Lower bounds from smaller clusters, for charges (−2, −2, +3, +3) of masses (2, 2, 1.5, 1) in a plane

Four point charges move in a continuous plane, with H = Σ pᵢ²/2mᵢ + Σᵢ<ⱼ qᵢqⱼ/rᵢⱼ and ħ = 1. Particles 1 to 4 have charges −2, −2, +3, +3 and masses 2, 2, 1.5, 1. E is the bottom of the spectrum, at zero total momentum, with identical particles symmetric in space. Labels such as 13 name groups of particles. Bound E by splitting H.

Bounds are rounded outwards (lower ones down, upper ones up). Gaps, and percentages of them, come from the printed numbers.

If H is split into pieces, E is at least the sum of their ground energies. An attraction −g/r with kinetic energy νk²/2, where the momentum k is conjugate to the separation, has the ground energy −2g²/ν. An isolated pair has ν = 1/mᵢ + 1/mⱼ:
attracting pairs | g | ν | energy alone
13, 23 | 6 | 7/6 | −432/7
14, 24 | 6 | 1.5 | −48

Drop the repulsions (12, 34) and divide each particle's kinetic energy equally among its attractions. Rounded down, the pairs get ν₁₃ = ν₂₃ = 7/12; ν₁₄ = ν₂₄ = 0.75, so E ≥ −2[2 × 36/(7/12) + 2 × 36/0.75] ≥ −438.86. Better, particle 1 gives 0.67 to 13 and 0.33 to 14; 2 gives 0.67 to 23 and 0.33 to 24; 3 gives 0.5 to 13 and 0.5 to 23; 4 gives 0.5 to 14 and 0.5 to 24. Then ν₁₃ = ν₂₃ = 0.6683; ν₁₄ = ν₂₄ = 0.665, and E ≥ −2[2 × 36/0.6683 + 2 × 36/0.665] ≥ −432.02.

At zero total momentum p₁ can be eliminated, and any combination Σcₙpₙ with cⱼ − cᵢ = 1 (and c₁ = 0) is conjugate to the separation of i and j. A semidefinite program picks
k₁₃ = 0.578p₂ + p₃ + 0.389p₄, ν₁₃ = 0.893
k₁₄ = 0.445p₂ + 0.3p₃ + p₄, ν₁₄ = 1.018
k₂₃ = −0.578p₂ + 0.422p₃ − 0.189p₄, ν₂₃ = 0.893
k₂₄ = −0.445p₂ − 0.145p₃ + 0.555p₄, ν₂₄ = 1.018
To three decimals, Σνk² is p₂² + 1.165p₃² + 1.499p₄² + p₂·p₃ + p₂·p₄ + 0.999p₃·p₄, and twice the kinetic energy is p₂² + 1.167p₃² + 1.5p₄² + p₂·p₃ + p₂·p₄ + p₃·p₄. Unrounded, the latter minus the former is positive semidefinite. So E ≥ −2[2 × 36/0.893 + 2 × 36/1.018] ≥ −302.71.

A triple can also keep part of a repulsion. Each takes a positive part of the kinetic form, which fixes its three ν (rounded here, with their shares of the isolated values; the rest of each is spent in triples that lack that pair). Its energy is at least inf (hφ)/φ for its Hamiltonian h and any φ > 0 (Barta). Here log φ is a polynomial of 255 terms in compactified distances, and Bernstein expansions verify the infimum. With optimized shares:
134 (and likewise 234): potential −3.3/r₁₃ − 4.38/r₁₄ + 4.5/r₃₄, with ν₁₃ = 0.5694 (49%), ν₁₄ = 0.8904 (59%), ν₃₄ = 0.2892 (17%). Its pair 14 alone would have −43.09, and the triple is above −43.940.
123: potential −2.7/r₁₃ − 2.7/r₂₃ + 2.76/r₁₂, with ν₁₃ = 0.5403 (46%), ν₂₃ = 0.5403 (46%), ν₁₂ = 0.0812 (8.1%). Its pair 13 alone would have −26.99, and the triple is above −32.864.
124: potential −1.62/r₁₄ − 1.62/r₂₄ + 1.24/r₁₂, with ν₁₄ = 0.4397 (29%), ν₂₄ = 0.4397 (29%), ν₁₂ = 0.0381 (3.8%). Its pair 14 alone would have −11.94, and the triple is above −17.574.
So E ≥ −2 × 43.940 − 32.864 − 17.574 ≥ −138.32.

From above, 200 correlated Gaussians give E ≤ −115.79, in ball arithmetic. Relative to that energy:
pieces | E ≥ | gap | seconds
pairs, equal shares | −438.86 | 279% | –
pairs, tuned shares | −432.02 | 273% | –
pairs, mixed momenta | −302.71 | 161% | 0.03
triples | −138.32 | 19% | 160
Thus −138.32 ≤ E ≤ −115.79, from the row for triples. Triples close 88% of the gap that pairs leave.

The rest is uncertified. The triples' own trial energies add up to −136.51, so up to about 8.0% of their gap comes from bounding them, and the rest from the splitting. With the repulsions dropped, the best triples would give about −289. In the Gaussian state the repulsion is 34.2 (12) and 58.9 (34), or 50% of the pairs' gap of 186.92. Each triple's mean in that state exceeds its bound. The last column is the loss, relative to |E|, of the best splitting without that triple and its copies.
triple | mean | excess, over all copies | loss without it
134 (×2) | −37.586 | 12.708 | 72%
123 | −27.449 | 5.415 | 13%
124 | −13.172 | 4.402 | 3.1%

The relaxations' optimal ⟨1/r⟩, beside the Gaussian state's:
pairs | coupling | pairs' optimum | triples' optimum | Gaussians
12 | +4 | dropped | 7.2 | 8.56
13, 23 | −6 | 26.9 | 16 | 15.3
14, 24 | −6 | 23.6 | 14 | 11.7
34 | +9 | dropped | 5.5 | 6.54